Searching for the best lower bound from a fixed number of operators: 5 electrons in 4 orbitals of H₃C···CH₃···SH with C1 2.72 Å from C5 and 1.91 Å from S

The reacting complex H₃C···CH₃···SH, with C1 2.72 Å from C5 and 1.91 Å from S, in a straight line. We keep 5 electrons in 4 delocalized ROHF/6-31G* orbitals of the doublet, named by their main parts, and freeze the other 30. Filled in the mean field: 1 = sp(S) + σ(C1–S), 2 = sp(S) − σ(C1–S). Half filled: 3 = sp(C5). Empty: 4 = σ*(C1–S).

Let a_p and b_p remove an up and a down electron from orbital p, and E_pq = a_p†a_q + b_p†b_q. Then H = Σ h_pq E_pq + ½ Σ (pq|rs) (E_pq E_rs − δ_qr E_ps) is defined by these rounded integrals, with h_pq = h_qp and (pq|rs) = (qp|rs) = (rs|pq). Any others are set to zero. That can drop small repulsion integrals. With that and the rounding, this H is only a model of the active space. Energies are in millihartree.
h11 = −2253, h22 = −1863, h33 = −1001, h44 = −1414, h12 = 31, h13 = −31, h14 = 136, h23 = 31, h24 = −14, h34 = 82
(11|11) = 528, (11|22) = 447, (11|33) = 143, (11|44) = 437, (22|22) = 448, (22|33) = 145, (22|44) = 419, (33|33) = 588, (33|44) = 186, (44|44) = 493
(12|12) = 110, (13|13) = 2, (14|14) = 69, (23|23) = 4, (24|24) = 98, (34|34) = 8
(11|12) = −11, (11|13) = 19, (11|14) = −68, (11|23) = −22, (11|24) = 13, (11|34) = −26, (22|12) = 5, (22|13) = 10, (22|14) = −7, (22|23) = −22, (22|24) = 14, (22|34) = −23, (33|12) = −26, (33|13) = −12, (33|14) = 13, (33|23) = 28, (33|24) = −32, (33|34) = 44, (44|12) = −74, (44|13) = 13, (44|14) = 9, (44|23) = −14, (44|24) = −66, (44|34) = −18
(12|13) = −7, (12|14) = −7, (12|23) = −4, (12|24) = 69, (12|34) = −2, (13|14) = −7, (13|23) = −2, (13|34) = −2, (14|23) = 4, (14|24) = −42, (14|34) = 6, (23|24) = −8, (23|34) = 4, (24|34) = −6

E₀ is the lowest energy of this finite-basis H for 5 electrons with total spin 1/2. ⟨H⟩ is linear in the moments γ_pq = ⟨E_pq⟩ and Γ(pq|rs) = ⟨E_pq E_rs⟩ − δ_qr γ_ps, the spin-free one- and two-electron reduced density matrices (RDMs). As H is real, we can take the state to be real, with γ_pq = γ_qp and Γ(pq|rs) = Γ(rs|pq) = Γ(qp|sr). Minimizing ⟨H⟩ over all values of the moments that meet a chosen set of necessary conditions is a semidefinite program, and gives a lower bound (the variational 2-RDM method, or bootstrap).

Our operators are the excitations E_pq, the triplet excitations M_pq = √6 b_p†a_q, the singlet pairs S_pq = b_q a_p + b_p a_q, the triplet pairs T_pq = √6 a_q a_p, the hole pairs S† and T†, and c_p = √2 a_p and c†. The square roots only clear fractions. Averaging a state over all directions of its spin leaves γ and Γ unchanged, so we always do so, for trial states too. Then γ and Γ determine the averages of our operators' products. Normal ordering gives
⟨S_pq†S_rs⟩ = Γ(pr|qs) + Γ(ps|qr)
For holes, add 2δ_pq w_rs + 2δ_rs w_pq − δ_ps w_rq − δ_rq w_ps to each Γ(pq|rs), where w = δ − γ.

The N-representability conditions that we impose are:
- Sum rules, two for the number of electrons and one for the total spin: Σ γ_pp = 5, Σ_r Γ(pq|rr) = 4γ_pq and Σ Γ(pq|qp) = −4.
- Box bounds: 0 ≤ γ_pp ≤ 2, 0 ≤ Γ(pp|qq) ≤ 4, and any other γ is within ±1 and Γ within ±2.
- ⟨A†A⟩ ≥ 0 for each single operator A above.
- The square O†O has ⟨O†O⟩ ≥ 0 for every real combination O of the operators in a chosen basis, so that their moment matrix ⟨A†B⟩ is positive semidefinite. It has a block for each type of operator, and the constant 1 counts as type E. Complete blocks give the P (S, T), Q (S†, T†) and G (E, M) conditions.

This H is small enough to diagonalize, so we do that first. To make a trial state, we take the main kets of the exact lowest state, and optimize and round their amplitudes. This trial state, which we don't normalize, gives an upper bound. In its kets, pq creates the singlet pair a_p†b_q† + a_q†b_p†, pp creates a_p†b_p†, and a lone p creates a_p†.
ψ = 100|11 22 3⟩ − 10|11 44 3⟩ − 4|12 44 3⟩ − 4|22 44 3⟩ − |11 33 4⟩ + |11 34 2⟩ − |11 44 2⟩
Its energy is U ≈ −6134.715, and its correlation energy, counted from its first ket, is 15.7. The orbitals hold 1.99, 1.98, 1.00 and 0.03 electrons. By the gap we mean U minus the lower bound, and by a gain or loss a rise or fall of the lower bound. We also solve with complete blocks beforehand, and use that bound and E₀ to judge our progress and decide when to stop.

We start with these operators in the basis:
Complete blocks: E, M
The bound is then −6137.517.

We may add 9 operators, and want the smallest gap. We first choose them greedily. At each step we look for single operators or small groups that would rule out the current minimizer, and shortlist them, mainly by cheap estimates that use ψ. We try each candidate by solving again, and keep the one that raises the bound most per operator. Those that we show or work through are picked afterwards: the winner, and a sample that favours large gains and violations. Choices are made before rounding, and ties or very near ties are broken arbitrarily. Gains, losses and computed bounds follow from the rounded gaps, so a very small gain or loss shows as zero. Moments, matrix entries, weights and other diagnostics are each rounded from unrounded values, so they can disagree in the last digits, or show as zero when small. Numbers are computed in floating point unless they are called proved. Proved bounds are rounded outwards, and the windows between them come from the printed numbers, as do percentages. By the minimizer we mean the optimal moments, taken near their analytic centre if they aren't unique.

The dual solution is a certificate: it writes ⟨H⟩ as the bound plus nonnegative terms, such as weighted squares. A term's slack is its value in ψ, so the slacks add up to the gap and show where the bound, or ψ, falls short. In a tight certificate, an operator's square can therefore have a large weight only if the operator nearly annihilates ψ. A certificate's split into squares isn't unique, so squares that we quote in different places can come from different splits. If a square averages to −v at the minimizer, forcing it up to zero should raise the bound by about kv²/2, where k is its stiffness. A new operator often gains more than that, since it allows other squares too. One extra solve gives the stiffness of every square: 1/k = gᵀ(∇²Φ)⁻¹g, where g is the gradient of that average with respect to the independent moments, and Φ = −μ Σ log det is the interior-point solver's barrier, summed over the blocks and scalar inequalities, at the central path's point with μ = gap/200.

Step 1. The gap is 2.802. We try 22 candidates, and show 8.
Slack in each block or other part of the certificate, leaving out any that rounds to zero: single operators 0.09, E 1.27, M 1.44.
Terms with most slack, taking at most one from each block: the square of M44 − 0.8 M34 − 0.68 M14 − 0.49 M23 + … with weight 8.3 has 0.8; the square of E24 + 0.88 E12 − 0.6 E44 + 1.06 + … with weight 128 has 0.6.
(a) The minimizer has Γ(34|34) = −0.11 (0.00 in ψ; coefficient 8 in ⟨H⟩, counting every term with this moment), Γ(22|22) = 1.97, Γ(23|23) = −0.10, Γ(24|24) = −0.22, Γ(33|33) = 0.00 and Γ(44|44) = 0.03. For O = S33 + 0.9 S44 + 0.1 S22,
⟨O†O⟩ = 2Γ(33|33) + 1.62Γ(44|44) + 0.02Γ(22|22) + 3.6Γ(34|34) + 0.4Γ(23|23) + 0.36Γ(24|24) = 0.00 + 0.05 + 0.04 − 0.40 − 0.04 − 0.08 = −0.43, against 0.016 in ψ.
Adding S22, S33 and S44 would give the enlarged matrix the lowest eigenvalue −0.24, whose eigenvector's square has stiffness 49, which suggests a gain of 1.4. They gain 0.584.
(b) The minimizer has Γ(23|23) = −0.10 (0.00 in ψ; coefficient 4 in ⟨H⟩). For A = S22†, B = S33† and C = S44†,
⟨A†A⟩ = 4 − 4γ22 + 2Γ(22|22) = 0.04
⟨A†B⟩ = 2Γ(23|23) = −0.20, ⟨B†B⟩ = 4 − 4γ33 + 2Γ(33|33) = 0
⟨A†C⟩ = 2Γ(24|24) = −0.44, ⟨B†C⟩ = 2Γ(34|34) = −0.23, ⟨C†C⟩ = 4 − 4γ44 + 2Γ(44|44) = 3.93
So O = A + B + 0.2C has ⟨O†O⟩ = −0.47, against 0.040 in ψ.
Adding S22†, S33† and S44† would give eigenvalue −0.24 and stiffness 30, so we expect 0.86. They gain 0.953.
Gains from other candidates: S22 and S33 → 0.062; S33 and S44 → 0.463; S11† and S33† → 0.017; S11† and S44† → 0.541; S22† and S33† → 0.265; S33† and S44† → 0.316.
We keep S22†, S33† and S44†. To see why S22† and S44† go together, note that S22†|11 44 3⟩ = S44†|11 22 3⟩. These kets have amplitudes −10 and 100 in ψ, so they cancel in S22† + 0.1 S44†. Its square averages to 0.00039 in ψ, against 0.040 for S22† alone. The new certificate has S44† in the square of S22† + 0.12 S33† + 0.11 S44†, with weight 93, and its cross terms with S44† supply 41 of the coefficient 98 of Γ(24|24) in ⟨H⟩.

Step 2. The gap is 1.849. We try 20 candidates, and show 10.
(a) The minimizer has Γ(24|24) = −0.209 (−0.197 in ψ; coefficient 98 in ⟨H⟩) and Γ(23|24) = 0.023 (0.010 in ψ; coefficient −16 in ⟨H⟩). For A = S22†, B = S44† and C = S34†,
⟨A†A⟩ = 4 − 4γ22 + 2Γ(22|22) = 0.0443
⟨A†B⟩ = 2Γ(24|24) = −0.417, ⟨B†B⟩ = 4 − 4γ44 + 2Γ(44|44) = 3.93
⟨A†C⟩ = 2Γ(23|24) = 0.047, ⟨B†C⟩ = −2γ34 + 2Γ(34|44) = 0.02, ⟨C†C⟩ = 2 − γ33 − γ44 + Γ(33|44) + Γ(34|43) = 0.99
So O = A + 0.1B − 0.05C has ⟨O†O⟩ = −0.0022, against 0.00089 in ψ.
Adding S34† would give eigenvalue −0.0025 and stiffness 19000, so we expect 0.059. It gains 0.116.
(b) The minimizer has Γ(13|13) = −0.032 (0.000 in ψ; coefficient 2 in ⟨H⟩), γ11 = 1.992, γ33 = 1.001, Γ(11|11) = 1.987 and Γ(33|33) = 0.003. For O = S11† + S33†,
⟨O†O⟩ = [4 − 4γ11 + 2Γ(11|11)] + [4 − 4γ33 + 2Γ(33|33)] + 4Γ(13|13) = 0.006 + 0.002 − 0.128 = −0.120, against 0.007 in ψ.
Adding S11† would give eigenvalue −0.075 and stiffness 31, so we expect 0.087. It gains 0.905.
(c) The minimizer has γ23 = 0.012 (0.001 in ψ; coefficient 62 in ⟨H⟩). For A = S33†, B = S23† and C = S22†,
⟨A†A⟩ = 4 − 4γ33 + 2Γ(33|33) = 0.0025
⟨A†B⟩ = −2γ23 + 2Γ(23|33) = −0.0056, ⟨B†B⟩ = 2 − γ22 − γ33 + Γ(22|33) + Γ(23|32) = 0.004
⟨A†C⟩ = 2Γ(23|23) = 0.010, ⟨B†C⟩ = −2γ23 + 2Γ(22|23) = 0.002, ⟨C†C⟩ = 4 − 4γ22 + 2Γ(22|22) = 0.04
So O = A + 0.7B − 0.2C has ⟨O†O⟩ = −0.0063, against 0.0055 in ψ.
Adding S23† would give eigenvalue −0.0046 and stiffness 8300, so we expect 0.088. It gains 0.123.
Gains from other candidates: S24 and S33 → 0.084; S33 and S44 → 0.108; S12† → 0.177; S14† → 0.082; S24† → 0.252; T13†, T14† and T24† → 0.127; T14† and T24† → 0.092.
We keep S11†, which puts a singlet pair into sp(S) + σ(C1–S). Since S11† puts an electron into the nearly full sp(S) + σ(C1–S), it nearly annihilates ψ, and its square averages to only 0.0063 there. The new certificate has S11† in the square of S11† + 0.84 S22† + 0.12 S44† + …, with weight 48, and its cross terms with S11† supply 24 of the coefficient 69 of Γ(14|14) in ⟨H⟩.

Step 3. The gap is 0.944. We try 21 candidates.
As a check, we then solve for each operator not yet in block S†, with these gains: S12† → 0.093; S13† → 0.069; S14† → 0.112; S23† → 0.108; S24† → 0.193; S34† → 0.095.
The best of these is also the best of our candidates. We keep S24†, which puts a singlet pair into sp(S) − σ(C1–S) and σ*(C1–S). Since S24† puts an electron into the nearly full sp(S) − σ(C1–S), it nearly annihilates ψ, and its square averages to only 0.0002 there. The new certificate has S24† in the square of S24† + 0.2 S22† + 0.18 S11† − 0.03 S33† + …, with weight 112.

With 5 operators added, the bound is −6135.466 and the gap is 0.751. We stop here, because the gap is already small enough. From now on we allow only 5 operators, instead of 9.

Later choices can make earlier ones redundant, so we next try swaps. We take out each of the added operators in turn, try up to 20 likely others in its place, and list the best of them. For up to seven rounds we make the best swap, unless it gains very little. After the first round, a table may show only the best swap and a random sample of the others.

Swap 1. The gap is 0.751.
Terms with most slack: the square of E44 + 0.98 E11 + 0.9 E22 − 3.77 + … with weight 294 has 0.21; the square of S33† − 0.42 S24† − 0.04 S22† − 0.04 S11† + … with weight 48 has 0.18; the square of M14 − 0.57 M24 − 0.47 M22 − 0.32 M44 + … with weight 80 has 0.12.
take out | gap without it | put in | gap then
S11† | 1.597 | S12† | 1.414
S22† | 1.816 | S14† | 1.349
S24† | 0.944 | S14† | 0.832
S33† | 1.531 | S23† | 1.458
S44† | 2.349 | S12† | 2.013
These swaps would gain very little, if anything, so we stop.

A greedy search favours the blocks that it has already opened. So for each block that lacks more than 4 operators at the start, we also try filling it first, and using the others only once it stops gaining. In both stages we undo any last steps that gain little per operator. These are the operators picked, with the gap after each:
Block S first: S33 and S44 → 2.339; S22 → 2.218; S11 and S12 → 2.063.
Block S† first: we end with the same operators as the greedy search.
Block T first: we find no operator or small group in it that is worth adding.
Block T† first: T14†, T24† and T34† → 2.656; S11† and S44† → 1.877.
We also try a beam search, with a tighter shortlist. It extends each basis by only its most promising candidates, and keeps the best four such bases of each size, counting those with equal gaps as one. It ends with the same operators as the greedy search.

We can also work downwards, by completing blocks and then repeatedly dropping the new operators that the certificate needs least, until few enough are left:
blocks completed | new operators | gap with them all | left after pruning | gap
S† | 10 | 0.485 | S11†, S22†, S24†, S33†, S44† | 0.751
all | 40 | 0.300 | S11†, S22†, S24†, S33†, S44† | 0.751
We also try completing block S, block T or block T†, but even that doesn't beat the greedy choice, so we don't prune them.

The greedy choice is still the best that we kept, with a gap of 0.751.

Completing every block, which gives all of P, Q and G, would leave a gap of 0.300. Adding the T1 and T2 conditions as well, ⟨O†O + OO†⟩ ≥ 0 for every cubic O, would leave 0.206.

The sum-of-squares certificate for the conditions that we chose, rounded to rational numbers and verified in exact arithmetic, proves E₀ ≥ −6135.467. These are some of its main squares:
weight | operator | slack
307 | E44 + 0.98 E11 + 0.94 E22 − 3.83 + … | 0.20
168 | E14 − 0.35 E12 − 0.16 E22 + 0.28 + … | 0.04
117 | E24 + 0.8 E12 + 0.34 E22 − 0.64 + … | 0.06
112 | M14 − 0.3 M22 − 0.17 M44 + 0.15 M21 + … | 0.10
96 | M24 + 0.29 M22 + 0.25 M44 − 0.24 M11 + … | 0.06
49 | S11† + 0.67 S22† + 0.11 S44† | 0.01
The sum E22 + E44 counts the electrons in sp(S) − σ(C1–S) and σ*(C1–S) together, and that number fluctuates much less than its parts: its variance is 0.010 in ψ, against 0.058 for E44 alone.

With the trial state, we have proved −6135.467 ≤ E₀ ≤ −6134.715, a window of 0.752, or 4.8% of ψ's correlation energy. Our earlier diagonalization gave E₀ ≈ −6134.922, so the lower bound is off by 0.545 and the upper by 0.207.